Sum-rule bounds on the Van Vleck susceptibility of F₂CH⁺

F₂CH⁺ is planar (yz), with C–H in that order along the twofold axis z. It has C–F = 1.23 Å, C–H = 1.11 Å and ∠FCH = 121°. Ĥ is the Coulomb Hamiltonian of 8 electrons (16 more are frozen) in 8 orbitals: 1b₁² 4b₂² 1a₂² 6a₁² of Hartree–Fock (RHF) in aug-cc-pVDZ, and the 4 virtual combinations spanning their coupled response to a magnetic field along y. Its rounded integrals define a finite-basis problem, not the continuum one. Energies are in Eh, with totals counted from E(RHF) = −236.985 Eh. The Fock levels are 1b₁ −1.121 (77% on F), 4b₂ −1.025 (100% on F), 1a₂ −1.021 (100% on F), 6a₁ −0.973 (59% on F), v₁ −0.199 (79% on C), v₂ 0.665, v₃ 0.712 and v₄ 1.127. Percentages are uncertified weights of orbitals on sets of like atoms and, below, of vectors in excitations i → a of the RHF determinant (only the largest are listed).

ψ is the lowest of 468 ¹A₁ states (in C₂v). An excited state n, at ω above it, has strength s = |⟨n|L_y|ψ⟩|², with the electrons' angular momentum taken about the centre of nuclear charge. Bound ξ_yy = ½Σs/ω in atomic units, from the sums m_k = Σsωᵏ, which are expectation values in ψ, and a sharp floor under ω. Bounds are rounded outwards. Widths are taken from the printed bounds; other table entries, intermediate steps and diagnostics use unrounded values.

L_y takes ψ into 432 excited ¹B₁ states, as 76% 6a₁ → v₁, 9.6% 1a₂ → v₂ and 7.9% 1b₁ → v₃. The lowest (98% 6a₁ → v₁) has ω ≥ Δ = 0.393. Both ψ and Δ come from an untimed diagonalization, and are then verified. The sums are m₀ = 3.24159, m₁ = 2.05811, m₂ = 1.97901 and m₃ = 2.61162. Putting every ω at Δ gives Unsöld's ξ_yy ≤ ½m₀/Δ = 1.6208/0.393 ≈ 4.13. The mean is a₁ = m₁/m₀ = 0.63491, so by convexity ξ_yy ≥ 1.6208/0.63491 ≈ 2.55. With the variance b₁² = m₂/m₀ − a₁² ≈ 0.20740, the worst case is a 2×2 matrix with elements a₁, b₁ and a* that has one level at Δ. That needs a* = 0.393 + 0.20740/(0.63491 − 0.393) ≈ 1.250, so ξ_yy ≤ 1.6208/(0.63491 − 0.20740/1.250) ≈ 3.46. From m₃ the true element is a₂ ≈ 1.381, and 1.6208/(0.63491 − 0.20740/1.381) ≈ 3.343 is a lower bound again. In general the sums through m_2k fix k Lanczos steps, and ξ_yy = ½m₀/(a₁ − b₁²/(a₂ − b₂²/…)). As the derivatives of 1/ω alternate in sign, this is too low when cut off after a_k (Gauss), and too high when closed by the a* that puts a pole at Δ (Radau):
k | a_k | b_k | a* | ξ_yy ≥ | ≤ | width/middle
1 | 0.6349 | 0.4554 | 1.250 | 2.55 | 3.46 | 30%
2 | 1.381 | 0.4504 | 1.949 | 3.343 | 3.431 | 2.6%
3 | 2.421 | 1.023 | 2.605 | 3.412 | 3.428 | 0.47%
4 | 3.081 | 1.060 | 2.756 | 3.4244 | 3.4268 | 0.070%
5 | 4.253 | 1.385 | 1.674 | 3.42586 | 3.42646 | 0.018%

The 5 steps take 2 ms. At k = 2, Gauss puts the rounded strengths 2.648 at 0.419 and 0.594 at 1.596, and Radau 2.482 at 0.393, 0.687 at 1.341 and 0.073 at 2.231. The uncertified spectrum's main lines are 2.48 at 0.393 (98% 6a₁ → v₁), 0.453 at 1.230 (80% 1a₂ → v₂) and 0.195 at 1.775 (92% 4b₂ → v₄). Radau's pole at Δ gives 92% of its bound, and the real level 92% of ξ_yy. The upper side has 5.2% of the unrounded slack.

For comparison, coupled Hartree–Fock with all electrons and all of aug-cc-pVDZ gives ξ_yy = 4.67 (uncertified).